Slicing a valley into transverse oscillators

(a) A particle in two dimensions has H = −∇² + V with V = x⁴/2 + (x² + 1)²(y − x/4)² (ħ²/2m = 1). E₀ is its lowest energy. Bound E₀ from below by solving for y at fixed x, and from above by a trial state.
(b) As in (a), with V = 3x⁴ + (x² + 1)²(y − x/4)².
(c) As in (a), with V = 4x⁴ + (x² + 1)²(y − x/4)².

Bounds are rounded outwards (lower ones down, upper ones up). Gaps and percentages come from the rounded numbers as printed.

(a) At fixed x the y oscillator has energy at least x² + 1. So E₀ is at least the lowest level of a particle on the line, for which now V = x⁴/2 + x² + 1. Its ground state is even, so work on x > 0. For real W(x), integrating ‖ψ′ + Wψ‖² by parts gives H = A†A + U, with A = d/dx + W and U = V + W′ − W² (W(0) = 0 leaves no boundary term). As A†A ≥ 0, E₀ ≥ inf U, and a number lies under U if the difference can be written with no negative term.

With W = ax, U = x⁴/2 + (1 − a²)x² + a + 1, and inf U is largest near a = 1.19. For W = 5x/4,
  W′ = 5/4 and W² = 25x²/16
  U = x⁴/2 − 9x²/16 + 9/4
  U − 1071/512 = x⁴/2 − 9x²/16 + 81/512 = (1/2)(x² − 9/16)² ≥ 0
so E₀ ≥ 1071/512 > 2.091.

With W = bx² + ax, U = (1/2 − b²)x⁴ − 2abx³ + (1 − a²)x² + 2bx + a + 1, and inf U is largest near a = 1.18 and b = 0.164. For W = x²/6 + 7x/6,
  W′ = x/3 + 7/6 and W² = x⁴/36 + 7x³/18 + 49x²/36
  U = 17x⁴/36 − 7x³/18 − 13x²/36 + x/3 + 13/6
  U − 13/6 = 17x⁴/36 − 7x³/18 − 13x²/36 + x/3 = (17/36)x²(x − 1)² + (5/9)x(x − 3/4)² + x/48 ≥ 0
so E₀ ≥ 13/6 > 2.166.

Upper bound, in the plane. Under ψ², let x and y − κx/4 be independent Gaussians with variances α and β, and means 0. The Gaussian has ⟨H⟩ = 1/(4α) + 1/(4β) + κ²/(64β) + 3α²/2 + β(3α² + 2α + 1) + (1 − κ)²(15α³/16 + 3α²/8 + α/16), and α = 1/3, β = 1/3 and κ = 2/3 give E₀ ≤ 3/4 + 3/4 + 1/48 + 1/6 + 2/3 + 7/648 = 3065/1296 < 2.365.

So 2.166 ≤ E₀ ≤ 2.365, a gap of 8.6% of the zero-point energy. Numerically (uncertified) E₀ ≈ 2.3033. On the same scale the lower bounds 2.091 and 2.166 miss it by 9.2% and 6.0%, and the upper by 2.7%. The problem on the line has its level near 2.2419, so slicing causes 45% of the best lower bound's miss.

(b) At fixed x the y oscillator has energy at least x² + 1. So E₀ is at least the lowest level of a particle on the line, for which now V = 3x⁴ + x² + 1.

With W = ax, U = 3x⁴ + (1 − a²)x² + a + 1, and inf U is largest near a = 1.67. For W = 3x/2,
  W′ = 3/2 and W² = 9x²/4
  U = 3x⁴ − 5x²/4 + 5/2
  U − 71/30 = 3x⁴ − 5x²/4 + 2/15 = 3(x² − 5/24)² + 1/320 ≥ 0
so E₀ ≥ 71/30 > 2.366.

With W = bx² + ax, U = (3 − b²)x⁴ − 2abx³ + (1 − a²)x² + 2bx + a + 1, and inf U is largest near a = 1.62 and b = 0.530. For W = 3x²/5 + 8x/5,
  W′ = 6x/5 + 8/5 and W² = 9x⁴/25 + 48x³/25 + 64x²/25
  U = 66x⁴/25 − 48x³/25 − 39x²/25 + 6x/5 + 13/5
  U − 13/5 = 66x⁴/25 − 48x³/25 − 39x²/25 + 6x/5 = x(x − 3/4)²(66x/25 + 51/25) + 3x²/200 + 21x/400 ≥ 0
so E₀ ≥ 13/5 = 2.6.

Upper bound, in the plane. The Gaussian has ⟨H⟩ = 1/(4α) + 1/(4β) + κ²/(64β) + 9α² + β(3α² + 2α + 1) + (1 − κ)²(15α³/16 + 3α²/8 + α/16), and α = 5/24, β = 5/12 and κ = 1/2 give E₀ ≤ 6/5 + 3/5 + 3/320 + 25/64 + 165/256 + 2785/294912 < 2.854.

So 2.600 ≤ E₀ ≤ 2.854, a gap of 9.0% of the zero-point energy. Numerically (uncertified) E₀ ≈ 2.8101. On the same scale the lower bounds 2.366 and 2.600 miss it by 16% and 7.5%, and the upper by 1.6%. The problem on the line has its level near 2.7696, so slicing causes 19% of the best lower bound's miss.

(c) At fixed x the y oscillator has energy at least x² + 1. So E₀ is at least the lowest level of a particle on the line, for which now V = 4x⁴ + x² + 1.

With W = ax, U = 4x⁴ + (1 − a²)x² + a + 1, and inf U is largest near a = 1.80. For W = 2x,
  W′ = 2 and W² = 4x²
  U = 4x⁴ − 3x² + 3
  U − 39/16 = 4x⁴ − 3x² + 9/16 = 4(x² − 3/8)² ≥ 0
so E₀ ≥ 39/16 > 2.437.

With W = bx² + ax, U = (4 − b²)x⁴ − 2abx³ + (1 − a²)x² + 2bx + a + 1, and inf U is largest near a = 1.74 and b = 0.627. For W = x²/2 + 7x/4,
  W′ = x + 7/4 and W² = x⁴/4 + 7x³/4 + 49x²/16
  U = 15x⁴/4 − 7x³/4 − 33x²/16 + x + 11/4
  U − 43/16 = 15x⁴/4 − 7x³/4 − 33x²/16 + x + 1/16 = (x − 5/8)²(15x²/4 + 47x/16 + 37/256) + 17x/512 + 99/16384 ≥ 0
so E₀ ≥ 43/16 > 2.687.

Upper bound, in the plane. The Gaussian has ⟨H⟩ = 1/(4α) + 1/(4β) + κ²/(64β) + 12α² + β(3α² + 2α + 1) + (1 − κ)²(15α³/16 + 3α²/8 + α/16), and α = 1/5, β = 2/5 and κ = 2/5 give E₀ ≤ 5/4 + 5/8 + 1/160 + 12/25 + 76/125 + 63/5000 = 59637/20000 < 2.982.

So 2.687 ≤ E₀ ≤ 2.982, a gap of 10% of the zero-point energy. Numerically (uncertified) E₀ ≈ 2.9401. On the same scale the lower bounds 2.437 and 2.687 miss it by 17% and 8.6%, and the upper by 1.4%. The problem on the line has its level near 2.9031, so slicing causes 15% of the best lower bound's miss.